5-state Potts model on the diamond lattice, with J₁ and J₂

The infinite diamond lattice has sites (0,0,0), (1,1,1), repeated with periods (2,2,0), (2,0,2) and (0,2,2), with metric R² = x² + y² + z². Each site has one of 5 colours s, and H = Σ J δ(sᵢ, sⱼ), counting each pair once, with couplings labelled by symmetry class.

class | R² | example | pairs per site
1 | 3 | (0,0,0) to (1,1,1) | 2
2 | 8 | (0,0,0) to (2,2,0) | 6

Bound the ground-state energy per site, E₀, for (J₁, J₂) = (−3, 2), (−4, 1) and (−3, 1).

With spatial averages P = ⟨δ(sᵢ, sⱼ)⟩, the energy per site is E = 2J₁P₁ + 6J₂P₂. An inequality that holds in every state of a small cluster can be averaged over all the cluster's symmetry images. That makes it a linear constraint on these moments in any configuration, periodic or not. Below, a, b, c, … are the values on a cluster's sites, in order, and brackets give the classes of their pairs. Each step adds a constraint that the last optimum violates, and minimizes E again. The steps were picked from a wider search, with the final certificate known.

For (−3, 2), E = −6P₁ + 12P₂. Term by term, E ≥ −6 at the moments (P₁, P₂) = (1, 0).
On the triangle a (0,0,0), b (2,2,0), c (1,1,1) [ac, bc in class 1; ab in 2], weights 1, 1, −1 give ⟨Σ N²⟩ = 3 − 4P₁ + 2P₂ ≥ 1, or L₁ = 1 − 2P₁ + P₂ ≥ 0. Here N is the total weight of the sites of one colour, and 5 integers with a given sum have the least Σ N² when as equal as possible. It was −1 at the last optimum; now linear programming gives E ≥ −3 at (1/2, 0).
On the tetrahedron a (0,0,0), b (2,2,0), c (1,1,1), d (2,0,2) [ac, bc, cd in 1; ab, ad, bd in 2], weights 1, 1, −1, 1 give ⟨Σ N²⟩ = 4 − 6P₁ + 6P₂ ≥ 1+1, or L₂ = 1 − 3P₁ + 3P₂ ≥ 0. It was −1/2; now E ≥ −2 at (1/3, 0).
On the centred tetrahedron a (0,0,0), b (2,2,0), c (1,1,1), d (2,0,2), e (0,2,2) [ac, bc, cd, ce in 1; ab, ad, ae, bd, be, de in 2], weights 1, 1, −1, 1, 1 give ⟨Σ N²⟩ = 5 − 8P₁ + 12P₂ ≥ 1+1+1, or L₃ = 1 − 4P₁ + 6P₂ ≥ 0. It was −1/3; now E ≥ −3/2 at (1/4, 0).
The certificate is E + 3/2 = (3/2)L₃ + 3P₂, in which no term is negative. From above, a search of periodic cells suggests colour 1 at (0,0,0), (1,1,1); colour 2 at (2,2,0), (3,3,1); colour 3 at (2,0,2), (1,3,3); otherwise colour 4, with periods (4,0,0), (0,4,0), (0,0,4) (8-site cell). Per cell 4 of 16 and 0 of 48 pairs are alike, which matches the optimum, so E₀ = −3/2.
Relative to the ordering energy (a uniformly random configuration’s energy minus this one’s), 6/5 + 3/2 = 27/10, the gap went 167%, 56%, 19%, 0, and dropping one constraint reopens it to 19% (L₃). For general couplings the multipliers are −J₁/2 on L₃ and 3J₁ + 6J₂ on P₂. Varying J₂ alone, the proof holds for J₂ ≥ 3/2. Below 3/2 the structure is beaten by colour 1 where x − z ≡ 0 mod 3; colour 2 for 2; otherwise colour 3 (6-site cell), with moments (1/2, 1/6).

For (−4, 1), E = −8P₁ + 6P₂. With L₁ to L₃, E ≥ −10/3 at (2/3, 1/3).
On the sites of L₃, weights 1, 1, −2, 1, 1 give ⟨Σ N²⟩ = 8 − 16P₁ + 12P₂ ≥ 1+1, or L₄ = 3 − 8P₁ + 6P₂ ≥ 0. It was −1/3; now E ≥ −3 at (3/4, 1/2).
The certificate is E + 3 = L₄. Take colour 1 where x + y − z ≡ 0, 1 mod 8; otherwise colour 2 (4-site cell). Per cell 6 of 8 and 12 of 24 pairs are alike, which matches the optimum, so E₀ = −3.
Relative to the ordering energy, −2/5 + 3 = 13/5, the gap went 13%, 0, and dropping one constraint reopens it to 13% (L₄). The simpler choice of colour 1 everywhere has moments (1, 1), so the certificate's nonzero term is L₄ = 1, and it lies 1 above the lower bound.

For (−3, 1), E = −6P₁ + 6P₂. With L₁ to L₄, E ≥ −2 at (1/2, 1/6).
The certificate is E + 2 = (1/2)L₃ + (1/2)L₄. Take colour 1 where x − z ≡ 0 mod 3; colour 2 for 2; otherwise colour 3 (6-site cell). Per cell 6 of 12 and 6 of 36 pairs are alike, which matches the optimum, so E₀ = −2.
As P₁ = 1/2 + (1/4)L₃ − (1/4)L₄, any configuration within ε of E₀ has 1/2 − (1/2)ε ≤ P₁ ≤ 1/2 + (1/2)ε.

The searches whose results were kept took 0.01 s, with candidate clusters and inequalities already listed.